Frustrating spins 3/2 and 5/2 on an edge-capped square

Sites 1, 2, 3, 4 have spin s = 5/2; site 5 has spin s = 3/2. H = Σ J Sᵢ·Sⱼ over 6 bonds:
J = 2 on 1–5, 2–5
J = 1 on 1–4, 2–3
J = x on 1–2, 3–4
As x rises from 0, bound the first point x* at which the ground state's total spin changes.

Bounds are rounded outwards (lower ones down, upper ones up), and the intercepts and slopes of the states' lines are rounded up. Percentages come from the printed bounds.

Write H = A + xB. For x ≤ 0, Lieb–Mattis applies to the sublattices {1,2} and {3,4,5}, of spins 2×5/2 = 5 and 2×5/2 + 3/2 = 13/2, so S = 3/2. Let E be the lowest energy with S = 3/2, and F that of the other 11 sectors. Certified diagonalization (<0.1 s) gives, at x = 0:
S | multiplets | energy ≥ | slope ⟨B⟩ ≤
1/2 | 36 | −31.564 | 5.020
3/2 | 66 | −33.047 | 11.090
5/2 | 84 | −31.375 | 11.345
7/2 | 90 | −29.056 | 11.590
9/2 | 84 | −26.090 | 11.817
The 7 sectors left out have energy ≥ −22.467.

Split B into solvable pieces:
  S₁·S₂ ≥ −(5/2)×(5/2 + 1) = −8.75
  S₃·S₄ ≥ −(5/2)×(5/2 + 1) = −8.75
So B ≥ −8.75 − 8.75 = −17.5. By Weyl, F ≥ −31.564 − 17.5x while E's state at x = 0 gives E ≤ −33.046 + 11.09x, so x* ≥ 1.482/28.59 ≥ 0.0518.

E and F are concave, so they lie above their chords and below their states' lines ⟨A⟩ + x⟨B⟩. The spin holds while one of E's lines is under F's chords, and has changed once one of F's lines is under E's chords. A coarse scan first finds the spin changed at x = 0.5, so start there.
x = 0.5: E ≥ −29.537 with line −27.129 − 4.813x, and F ≥ −30.738 (S = 1/2) with line −28.869 − 3.735x.
  −33.046 + 11.09x minus F's chord is −1.482 at 0 and 3.237 at 0.5, so x* ≥ 0.5×1.482/4.719 ≥ 0.15.
  −28.869 − 3.735x minus E's chord is 4.178 at 0 and −1.1995 at 0.5, so x* ≤ 0.5×4.178/5.3775 ≤ 0.39.
x = 0.3: E ≥ −30.095 with line −32.343 + 7.5x, and F ≥ −30.512 (S = 1/2) with line −30.896 + 1.281x.
  −33.046 + 11.09x minus F's chord is −1.482 at 0 and 0.793 at 0.3, so x* ≥ 0.3×1.482/2.275 ≥ 0.195.
  −30.896 + 1.281x minus E's chord is 2.151 at 0 and −0.4167 at 0.3, so x* ≤ 0.3×2.151/2.5677 ≤ 0.252.
x = 0.22: E ≥ −30.77 with line −32.796 + 9.215x, and F ≥ −30.676 (S = 1/2) with line −31.275 + 2.729x.
  [0, 0.22] is safe: at worst, at 0.22, −30.768 < −30.676.
  −32.796 + 9.215x minus F's chord is −0.0927 at 0.22 and 0.4805 at 0.3, so x* ≥ 0.22 + 0.08×0.0927/0.5732 ≥ 0.2329.
  −31.275 + 2.729x minus E's chord is 0.09538 at 0.22 and −0.3613 at 0.3, so x* ≤ 0.22 + 0.08×0.09538/0.45668 ≤ 0.2368.
x = 0.239: E ≥ −30.5973 with line −32.7227 + 8.8936x, and F ≥ −30.6261 (S = 1/2) with line −31.2046 + 2.4211x.
  −32.7227 + 8.8936x minus F's chord is −0.090108 at 0.22 and 0.0289704 at 0.239, so x* ≥ 0.22 + 0.019×0.090108/0.1190784 ≥ 0.2343.
  −31.2046 + 2.4211x minus E's chord is 0.098042 at 0.22 and −0.0286571 at 0.239, so x* ≤ 0.22 + 0.019×0.098042/0.1266991 ≤ 0.2348.

So 0.2343 ≤ x* ≤ 0.2348. The width is 0.21% of the lower end, and Weyl's bound reached 22% of that end. To first order in x, S = 1/2 would cross at (−31.564 + 33.047)/(11.09 − 5.02) ≈ 0.244. Classical spins start to cant near 0.217. Further diagonalization finds a ground state with S = 1/2 at x = 0.236, 0.5, 1, 1.5, 2 and 3; S = 3/2 at x = 5 and 10.